A lower bound worked in full for GeO₂ with O1–Ge–O2 at 135°, (4e, 3o)

The model geometry is linear, with these bond lengths in Å: each Ge–O 1.62. From there the angle O1–Ge–O2 is set to 135°. H is the Coulomb Hamiltonian of 4 electrons in the 3 natural orbitals of a ¹A₁ CASSCF/def2-SVP solution, with 22 inner orbitals (11 a₁, 1 a₂, 3 b₁, 7 b₂) kept full.

Orbitals (C2v labels; main atomic weights):
1 (b₁): π(Ge–O); O 2p 75%, Ge 4p 23%
2 (a₂): nonbonding π; O 2p 98%
3 (b₁): π*(Ge–O); Ge 4p 67%, O 2p 22%, non-valence 11%

With E_pq = Σ_σ a†_pσ a_qσ, and leaving out the constant energy of the nuclei and inner orbitals, H = Σ h_pq E_pq + ½ Σ (pq|rs)(E_pq E_rs − δ_qr E_ps). The integrals below, rounded to whole millihartrees (mEh), define this finite model, whose lower bounds say nothing about the continuum. Those not related to them by permutation symmetry are zero.
h₁₁ = −1540, h₂₂ = −1549, h₃₃ = −1027, h₁₃ = 164
(11|11) = 396, (22|22) = 457, (33|33) = 380, (11|22) = 421, (11|33) = 374, (22|33) = 385
(12|12) = 229, (13|13) = 86, (23|23) = 104
(11|13) = −75, (12|23) = −139, (13|22) = −106, (13|33) = −48

Enclose its lowest singlet energy E by a trial state and a certificate short enough to check.

Energy bounds are rounded outwards (lower ones down, upper ones up), and floors on eigenvalues are rounded down. Gaps come from the printed energies.

The determinant Φ with occupations |220⟩ has E₀ = 2h₁₁ + 2h₂₂ + (11|11) + (22|22) + 4(11|22) − 2(12|12) = −4099. These orthogonal functions have its spin:
E₃₂²Φ/2, with coupling to Φ (23|23) = 104, lies −2h₂₂ + 2h₃₃ − (22|22) + (33|33) − 4(11|22) + 4(11|33) + 2(12|12) − 2(13|13) = 1065 above it
E₃₁²Φ/2, with coupling to Φ (13|13) = 86, lies −2h₁₁ + 2h₃₃ − (11|11) + (33|33) − 4(11|22) + 4(22|33) + 2(12|12) − 2(23|23) = 1116 above it
On Φ and these, H − E₀ has the lower triangle [0; 104, 1065; 86, 229, 1116]. The coefficients 1, −0.08, −0.06 give E ≤ −4099 − 13.928/1.01 ≤ −4112.79. Full CI, which is numerically exact, gives E ≤ −4112.815, so the correlation energy E₀ − E is 13.815 mEh.

On 4 electrons, H is a sum over pairs of K = (h + h′)/3 + v, where h and h′ act on the pair's two electrons and v is their repulsion. A singlet has on average 3 singlet and 3 triplet pairs. Each costs at least K's lowest eigenvalue for its spin (the D condition). The normalized pair 11 has 2×(−1540)/3 + 396 = −630.7, and 12 has (−1540 − 1549)/3 + 421 ± 229. Here are K's blocks, as rounded lower triangles, each with a floor on its eigenvalues that was proved by exact elimination.
Singlet 11, 13, 22, 33: [−630.7; −28.8, −395.7; 229.0, −196.6, −575.7; 86.0, 9.4, 104.0, −304.7] ≥ −863.5
Singlet 12, 23: [−379.7; −190.3, −369.7] ≥ −565.1
Triplet 12, 23: [−837.7; −87.7, −577.7] ≥ −864.6
Triplet 13: at least −567.7
So E ≥ −3×863.5 − 3×864.6 = −5184.3, a gap of 7756% of the correlation energy.

Holes give the Q condition. The full shell has the Fock elements F₁₁ = −1540 + 396 + 2×421 − 229 + 2×374 − 86 = 131, F₂₂ = −1549 + 457 + 2×421 − 229 + 2×385 − 104 = 187, F₃₃ = −1027 + 380 + 2×374 − 86 + 2×385 − 104 = 681 and F₁₃ = −32, and the energy tr(h + F) = −3117. Its 2 holes have −F for h and the same repulsion, and form one singlet pair.
Singlet 11, 13, 22, 33: [134.00; −60.81, −352.00; 229.00, −196.58, 83.00; 86.00, −22.63, 104.00, −982.00] ≥ −995.82
Singlet 12, 23: [332.00; −213.00, −379.00] ≥ −437.93
So E ≥ −3117 − 995.82 = −4112.82, which is exact but for rounding, since any state of one pair is allowed.